Hydrogen in a hard sphere with a square-planar field and a magnetic field

In atomic units and without spin, H = ½(p + A)² − 1/r + 0.0002(x⁴ − 6x²y² + y⁴), with A = 0.05(−y, x, 0), in the continuum ball r < 6, with ψ = 0 at its wall. Enclose E, the lowest level with L_z ≡ 2 mod 4 and even parity in z. Levels are counted within that sector.

Bounds are rounded outwards (lower ones and floors down, upper ones up). Gaps come from the printed numbers.

Split off U = 0.0002(x⁴ − 6x²y² + y⁴) + 0.00125(x² + y²), which is at least −0.2592 in the ball. The rest, including 0.05L_z, separates, and local energies bound its first levels:
level | orbital (m) | at least | with U = −0.2592
1 | 3d (−2) | 0.0803 | −0.1789
2 | 3d (2) | 0.2803 | 0.0211
3 | 5g (−2) | 0.5875 | 0.3283

Try f = r²(6 − r)Y(2, −2), where Y(ℓ, m) are normalized spherical harmonics with Condon–Shortley signs.
  (x⁴ − 6x²y² + y⁴)Y(2, −2) = r⁴[(8/21)Y(2, 2) − (16√3/231)Y(4, 2) + (0.017970)Y(6, 2) + (4√10010/1001)Y(6, −6)], and ⟨r⁴⟩ = 54432/143.
  (x² + y²)Y(2, −2) = r²[(6/7)Y(2, −2) − (2√3/21)Y(4, −2)], and ⟨r²⟩ = 1008/55.
With ⟨½p²⟩ = 1/2 and ⟨1/r⟩ = 1/4, E ≤ 0.5 − 0.25 − 0.1 + 27/1375 ≤ 0.1697, and the variance is 0.1272. Temple's bound E ≥ ⟨H⟩ − variance/(ρ − ⟨H⟩) needs a floor ρ under level 2 but above ⟨H⟩, and 0.0211 is too low.

To raise it, replace U by sU − 0.2592(1 − s), so that every level rises with s. A floor ρ for one level then stays valid at larger s. There, each negative root of (H − ρ)v = μ(H − ρ)²v in a basis gives a floor ρ + 1/μ for one of the levels below (Lehmann). With 200 polynomials, and each s chosen beforehand from their Ritz values:
s | floor used | new floors, from level 1 | seconds, given the matrices
1 | 0.3283 for level 3 | 0.0929, 0.2962 | 0.01
With ρ = 0.2962 as the floor for level 2, the single function f gives about 0.16964 − 0.1272/0.1266, so E ≥ −0.9. Three orthogonal functions, each normalized, do better:
function | row of H | row of H² | coefficient
r²(6 − r)Y(2, 2) | 0.36964, 0.02900, 0.01799 | 0.26387, 0.02663, 0.04646 | −1
r²(6 − r)Y(2, −2) | 0.02900, 0.16964, 0.24835 | 0.02663, 0.15601, 0.57221 | 20
r²(6 − r)(r − 21/5)Y(2, −2) | 0.01799, 0.24835, 0.95048 | 0.04646, 0.57221, 2.32015 | −5
That mixture has ⟨H⟩ ≈ 41.33754/426 ≈ 0.097036, ⟨H²⟩ ≈ 5.62902/426 ≈ 0.013214 and variance 0.0037980, so 0.077 ≤ E ≤ 0.098.

Lehmann's lower bound is Temple's for the best mixture. Here it and Ritz's upper bound use polynomials in r, x, y and z that vanish at the wall, and Δ ≈ 0.203 is the distance to level 2.
degree | functions | Lehmann from 0.2962 | Ritz | gap/Δ | seconds, given the matrices
3 | 2 | −0.78 | 0.17 | 4.7 | 0.003
4 | 4 | 0.081 | 0.096 | 0.074 | 0.002
5 | 8 | 0.0901 | 0.0937 | 0.018 | 0.003
6 | 12 | 0.0903 | 0.0937 | 0.017 | 0.003
7 | 20 | 0.0910 | 0.0932 | 0.011 | 0.003
9 | 40 | 0.0929185 | 0.0929282 | 4.8e-5 | 0.004
11 | 70 | 0.0929219 | 0.0929277 | 2.9e-5 | 0.005
13 | 112 | 0.0929273974 | 0.0929274033 | 2.9e-8 | 0.008
The first floor, 0.0211, is below E itself.

The best function has ⟨x⁴ − 6x²y² + y⁴⟩ ≈ −27.0 (f has 0) and ⟨x² + y²⟩ ≈ 12.2 (f has 15.7), and its largest weights are 0.99052 on Y(2, −2), 0.00866 on Y(2, 2), 7.1e-4 on Y(6, −6), 9.2e-5 on Y(4, 2) and 1.3e-5 on Y(4, −2) (uncertified).

Scaling the applied fields:
factor | steps in s | level 2's floor before | after | lower | upper
0.1 | 1 | 0.1643 | 0.1906 | 0.170307 | 0.170308
0.3 | 1 | 0.1325 | 0.2121 | 0.151105 | 0.151106
0.7 | 1 | 0.0688 | 0.2585 | 0.116149 | 0.116150
1 | 1 | 0.0211 | 0.2962 | 0.092927 | 0.092928
1.3 | 3 | −0.0267 | 0.3361 | 0.072225 | 0.072226